Sobolev-type inequalities for a quadratic-plus-sextic potential on the half-line

(a) A particle on the half-line x > 0, with ψ(0) = 0, has H = −d²/dx² + V with V = 9x⁶ + x²/2 (ħ²/2m = 1). E₀ is its lowest energy. Bound E₀ from below by integrals over the classically allowed region.
(b) As in (a), with V = 9x⁶ + 2x².

Bounds are rounded outwards (lower ones down, upper ones up), and integrals are rounded up. Gaps and percentages come from the rounded numbers as printed.

(a) Writing ψ = xf(x) makes f a radial function in 3 dimensions, with ∇²f = f″ + 2f′/x and weight x².

On the line, a well −v binds with energy at most κ², where κ^(2p − 1) = Cₚ∫vᵖ, C₁ = 1/2, C₂ = 3/16 and C₃ = 5/36 (Keller's sharp form of Sobolev's inequality). In the variable ln x, H ≥ μ says that the well x²(μ − V) binds with κ ≤ 1/2. V increases, so for μ = V(R) it is enough that Cₚ∫x^(2p − 1)(μ − V)ᵖ dx over (0, R) is at most (1/2)^(2p − 1).

With x = Rs, μ − V = a(1 − s⁶) + b(1 − s²), where a = 9R⁶ and b = R²/2. Let Iₚ = ∫x^(2p − 1)(μ − V)ᵖ over (0, R).

I₁ = R²(3a/8 + b/4) = 27R⁸/8 + R⁴/8. At R = 0.85, with each term rounded up, that is at most 0.9197 + 0.0653 = 0.985, within the allowed 1, so E₀ ≥ 9·0.85⁶ + (1/2)·0.85² > 3.75.

I₂ = R⁴(9a²/80 + 2ab/15 + b²/24) = 729R¹⁶/80 + 3R¹²/5 + R⁸/96. At R = 0.84, with each term rounded up, that is at most 0.5599 + 0.0741 + 0.0026 = 0.6366, within the allowed 2/3, so E₀ ≥ 9·0.84⁶ + (1/2)·0.84² > 3.51.

I₃ = R⁶(a³/24 + 59a²b/840 + 23ab²/560 + b³/120) = 243R²⁴/8 + 1593R²⁰/560 + 207R¹⁶/2240 + R¹²/960. At R = 0.8, with each term rounded up, that is at most 0.1435 + 0.0328 + 0.0027 + 0.0001 = 0.1791, within the allowed 9/40, so E₀ ≥ 9·0.8⁶ + (1/2)·0.8² = 41864/15625 > 2.67.

Upper bound. The mean energy of any trial state is at least E₀. The state f = e^(−ax²/2) has ⟨xⁿ⁺²⟩/⟨xⁿ⟩ = (n + 3)/(2a), and kinetic energy 3a/2. So ⟨H⟩ = 3a/2 + 945/(8a³) + 3/(4a), which has a minimum near a = 3.95, and a = 4 gives E₀ ≤ 6 + 945/512 + 3/16 = 4113/512 < 8.04.

A more flexible state does better. Take f = (1 + 3x²)φ with φ = e^(−3x²), so that f′/φ = −18x³. Averaging over the normalized φ², ⟨xⁿ⁺²⟩/⟨xⁿ⟩ = (n + 3)/12, so ⟨x²⟩ = 1/4, ⟨x⁴⟩ = 5/48, ⟨x⁶⟩ = 35/576, ⟨x⁸⟩ = 35/768 and ⟨x¹⁰⟩ = 385/9216. Then
  norm = ⟨9x⁴ + 6x² + 1⟩ = 15/16 + 3/2 + 1 = 55/16
  kinetic = ⟨324x⁶⟩ = 315/16
  potential = ⟨81x¹⁰ + 54x⁸ + 27x⁶/2 + 3x⁴ + x²/2⟩ = 3465/1024 + 315/128 + 105/128 + 5/16 + 1/8 = 7273/1024
and E₀ ≤ (315/16 + 7273/1024)/(55/16) = 27433/3520 < 7.80.

So 3.75 ≤ E₀ ≤ 7.80, a gap of 52% of the zero-point energy. Numerically (uncertified) E₀ ≈ 7.721. On the same scale the lower bounds 3.75, 3.51 and 2.67 miss it by 51%, 55% and 65%, and the upper bounds 8.04 and 7.80 by 4.1% and 1.0%.

(b) With x = Rs, μ − V = a(1 − s⁶) + b(1 − s²), where a = 9R⁶ and b = 2R².

I₁ = R²(3a/8 + b/4) = 27R⁸/8 + R⁴/2. At R = 0.83, with each term rounded up, that is at most 0.7602 + 0.2373 = 0.9975, within the allowed 1, so E₀ ≥ 9·0.83⁶ + 2·0.83² > 4.320.

I₂ = R⁴(9a²/80 + 2ab/15 + b²/24) = 729R¹⁶/80 + 12R¹²/5 + R⁸/6. At R = 0.8, with each term rounded up, that is at most 0.2565 + 0.165 + 0.028 = 0.4495, within the allowed 2/3, so E₀ ≥ 9·0.8⁶ + 2·0.8² = 56864/15625 > 3.639.

I₃ = R⁶(a³/24 + 59a²b/840 + 23ab²/560 + b³/120) = 243R²⁴/8 + 1593R²⁰/140 + 207R¹⁶/140 + R¹²/15. At R = 0.78, with each term rounded up, that is at most 0.0782 + 0.0791 + 0.0278 + 0.0034 = 0.1885, within the allowed 9/40, so E₀ ≥ 9·0.78⁶ + 2·0.78² > 3.243.

Upper bound. The state f = e^(−ax²/2) has ⟨xⁿ⁺²⟩/⟨xⁿ⟩ = (n + 3)/(2a), and kinetic energy 3a/2. So ⟨H⟩ = 3a/2 + 945/(8a³) + 3/a, which has a minimum near a = 4.05, and a = 4 gives E₀ ≤ 6 + 945/512 + 3/4 = 4401/512 < 8.596.

A more flexible state does better. Take f = (1 + 2x²)φ with φ = e^(−3x²), so that f′/φ = −12x³ − 2x. Averaging over the normalized φ², ⟨xⁿ⁺²⟩/⟨xⁿ⟩ = (n + 3)/12, so ⟨x²⟩ = 1/4, ⟨x⁴⟩ = 5/48, ⟨x⁶⟩ = 35/576, ⟨x⁸⟩ = 35/768 and ⟨x¹⁰⟩ = 385/9216. Then
  norm = ⟨4x⁴ + 4x² + 1⟩ = 5/12 + 1 + 1 = 29/12
  kinetic = ⟨144x⁶ + 48x⁴ + 4x²⟩ = 35/4 + 5 + 1 = 59/4
  potential = ⟨36x¹⁰ + 36x⁸ + 17x⁶ + 8x⁴ + 2x²⟩ = 385/256 + 105/64 + 595/576 + 5/6 + 1/2 = 12697/2304
and E₀ ≤ (59/4 + 12697/2304)/(29/12) = 46681/5568 < 8.384.

So 4.320 ≤ E₀ ≤ 8.384, a gap of 49% of the zero-point energy. Numerically (uncertified) E₀ ≈ 8.3257. On the same scale the lower bounds 4.320, 3.639 and 3.243 miss it by 48%, 56% and 61%, and the upper bounds 8.596 and 8.384 by 3.2% and 0.70%.